A donor in a parabolic well and a parallel magnetic field

The confinement has ω_x = 2, and B = 1 lies along z. In effective atomic units and without spin, H = ½(p + A)² + 2x² − 1/r, with A = (0, x, 0). Enclose E, the lowest level with even parity under (x, y) → (−x, −y) and even parity under z → −z, in the 3D continuum.

Bounds, including intermediate ones, are rounded outwards (lower ones down, upper ones up). Gaps and percentages come from the printed numbers.

Expanded, H = H₀ − 1/r with H₀ = ½p² + 2.5x² + x p_y. Its normal modes have Ω⁴ − 5Ω² = 0, or Ω = 0 and 2.236, and motion along z is free. So its spectrum in the sector starts at E₀ ≈ 1.118.

By the diamagnetic inequality, 0.35(p + A)² − 1/r ≥ −0.5/0.7. The rest of H is at least 0.5678, so E ≥ −0.1465. Giving 0.345p² to the attraction puts its level n = 1 at −0.5/0.69. Then H₀ − 0.345p² has Ω⁴ − 1.55Ω² = 0, or Ω = 0 and 1.24499, so it's at least 0.6224. Together, E ≥ −0.1023. From above, the trial function e^(−λr) with nℓ, m = 1s, 0 has ⟨H⟩ = 0.5λ² − λ + 2.5/λ², and λ = 1.8 gives E ≤ 0.5917.

To prove E ≥ ε, show that H − ε has no negative eigenvalue. For a share t of the kinetic energy, write H − ε = [t(p² + λ²)/2 − 1/r] + W. The bracket is diagonal in the Sturmians, which are Coulomb functions with the common exponent λ and ⟨1/r⟩ = 1. Its entries are tλn − 1, with n = radial nodes + ℓ + 1, so only the first few are negative. If W ≥ 0, then W ≥ WP(PWP)⁻¹PW for any projector P (Aronszajn), and with P on a few Sturmians that leaves a finite matrix. For one function φ, with w = ⟨s, Wφ⟩ on each Sturmian s, the determinant changes sign, so that one negative eigenvalue is lifted, if ⟨φ, Wφ⟩ + Σw²/(tλn − 1) < 0. Sturmians left out of a table have w = 0.

Take t = 0.34, λ = 2.2 and ε = 0.05. Then H₀ − 0.17p² has Ω⁴ − 3.3Ω² = 0, or Ω = 0 and 1.81659, so it's at least 0.90829. That is at least ε + tλ²/2 = 0.8728, so W ≥ 0. For the single Sturmian φ with nℓ, m = 1s, 0,
  Wφ = [1.452/r − 2.47 + 2.5x² + x p_y]φ.
The table has each operator's element between s and φ at λ = 1. By scaling, w is their sum with the weights −2.47/2.2 ≈ −1.1227, 2.5/2.2³ ≈ 0.23479 and 1/2.2 ≈ 0.45455, plus 1.452 for s = φ.
s (nℓ, m) | overlap | x² | x p_y | w | tλn − 1 | w²/(tλn − 1)
1s, 0 | 1 | 1 | 0 | 0.5641 | −0.252 | −1.263
2s, 0 | −√2/2 | −3√2/2 | 0 | 0.2958 | 0.496 | 0.1764
3s, 0 | 0 | √3 | 0 | 0.4067 | 1.244 | 0.1330
3d, 2 | 0 | 3/2 | 1/2 | 0.5795 | 1.244 | 0.2700
3d, 0 | 0 | −√6/2 | 0 | −0.2876 | 1.244 | 0.06649
3d, −2 | 0 | 3/2 | −1/2 | 0.1249 | 1.244 | 0.01254
4s, 0 | 0 | −1/2 | 0 | −0.1174 | 1.992 | 0.006919
4d, 2 | 0 | −√6/4 | 0 | −0.1438 | 1.992 | 0.01038
4d, 0 | 0 | 1/2 | 0 | 0.1174 | 1.992 | 0.006919
4d, −2 | 0 | −√6/4 | 0 | −0.1438 | 1.992 | 0.01038
The last column and ⟨φ, Wφ⟩ = 0.5641 add up to −0.0059 < 0. That lifts the bracket's only negative entry, so E ≥ 0.05.

A mixture φ = Σ c·s does better, at t = 0.44, λ = 1.8 and ε = 0.11. Then H₀ − 0.22p² has Ω⁴ − 2.8Ω² = 0, or Ω = 0 and 1.67332, so it's at least 0.83666. That covers ε + tλ²/2 = 0.8228. With ⟨X⟩ for ⟨s, Xφ⟩ at λ = 1.8,
  w = ⟨s, Wφ⟩ = 1.008·n·c − 1.73⟨1⟩ + 2.5⟨x²⟩ + ⟨x p_y⟩.
s (nℓ, m) | c | ⟨1⟩ | ⟨x²⟩ | ⟨x p_y⟩ | w | tλn − 1 | w²/(tλn − 1)
1s, 0 | 8 | 4.052 | 1.008 | 0 | 3.574 | −0.208 | −61.41
2s, 0 | 1 | −2.032 | −1.710 | 0 | 1.256 | 0.584 | 2.701
3s, 0 | 0 | −0.6804 | 0.6959 | 0 | 2.917 | 1.376 | 6.184
3d, 2 | 0 | 0 | 1.1483 | 1.8294 | 4.700 | 1.376 | 16.05
3d, 0 | 0 | 0 | −0.9376 | 0 | −2.344 | 1.376 | 3.993
3d, −2 | 0 | 0 | 1.148 | −1.829 | 1.041 | 1.376 | 0.7876
4s, 0 | 0 | 0 | 0.4053 | 0 | 1.013 | 2.168 | 0.4733
4d, 2 | 0 | 0 | 0.05096 | 0.4811 | 0.6085 | 2.168 | 0.17
4d, 0 | 0 | 0 | −0.04161 | 0 | −0.1040 | 2.168 | 0.0050
4d, −2 | 0 | 0 | 0.05096 | −0.4811 | −0.3537 | 2.168 | 0.058
5s, 0 | 0 | 0 | −0.2711 | 0 | −0.6778 | 2.96 | 0.16
5d, 2 | 0 | 0 | −0.2778 | 0 | −0.6945 | 2.96 | 0.16
5d, 0 | 0 | 0 | 0.2268 | 0 | 0.5670 | 2.96 | 0.11
5d, −2 | 0 | 0 | −0.2778 | 0 | −0.6945 | 2.96 | 0.16
Here Σ cw = 29.85 and the last column sums to −30.40. Their total is negative, so E ≥ 0.11.

Now P takes all Sturmians with n ≤ N. The upper bound is Rayleigh–Ritz's in the same shells, with its own λ, and both are checked in interval arithmetic.
N | functions | λ | t | lower | upper | gap/binding | seconds, given λ
1 | 1 | 2.2 | 0.34 | 0.05 | 0.60 | 0.62 | 0.03
2 | 2 | 1.7 | 0.47 | 0.12 | 0.49 | 0.42 | 0.03
3 | 6 | 2.5 | 0.255 | 0.163 | 0.286 | 0.14 | 0.04
5 | 19 | 3 | 0.18 | 0.202 | 0.240 | 0.043 | 0.03
7 | 44 | 3 | 0.176 | 0.2194 | 0.2297 | 0.012 | 0.07
10 | 110 | 3 | 0.175 | 0.2254 | 0.22756 | 0.0024 | 0.2
14 | 280 | 3 | 0.17 | 0.22668 | 0.226966 | 3.2e-4 | 0.4
17 | 489 | 4 | 0.1 | 0.226892 | 0.226925 | 3.7e-5 | 1
With E₀ ≈ 1.11803399, the binding energy obeys 0.891108 ≤ E₀ − E ≤ 0.891142, and relative gaps use its lower end. The earlier lower bounds fall short of the best upper one by 42% (diamagnetic inequality), 37% (shared kinetic energy), 20% (one-function projection) and 13% (mixture).

Keeping only the lowest angular momenta, at N = 14 and the same λ, with t searched afresh:
max ℓ | its weight in ψ at N = 17 (uncertified) | lower | upper
0 | 0.9201 | 0.07 | 0.47
2 | 0.0698 | 0.181 | 0.271
4 | 0.0084 | 0.214 | 0.2367
6 | 0.0013 | 0.2228 | 0.2293
8 | 2.4e-4 | 0.2256 | 0.22753

The best Ritz function's moments (uncertified), with the first trial's in brackets, are ⟨1/r⟩ ≈ 1.42 (1.80), ⟨x²⟩ ≈ 0.199 (0.309), ⟨y²⟩ ≈ 0.549 (0.309), ⟨z²⟩ ≈ 0.596 (0.309) and ⟨L_z⟩ ≈ 0.0898 (0).

Varying B:
B | E₀ | binding at least | at most
0.35 | 1.015 | 0.85356 | 0.85367
0.7 | 1.059 | 0.86996 | 0.87014
1 | 1.118 | 0.89110 | 0.89115
1.4 | 1.221 | 0.92654 | 0.92692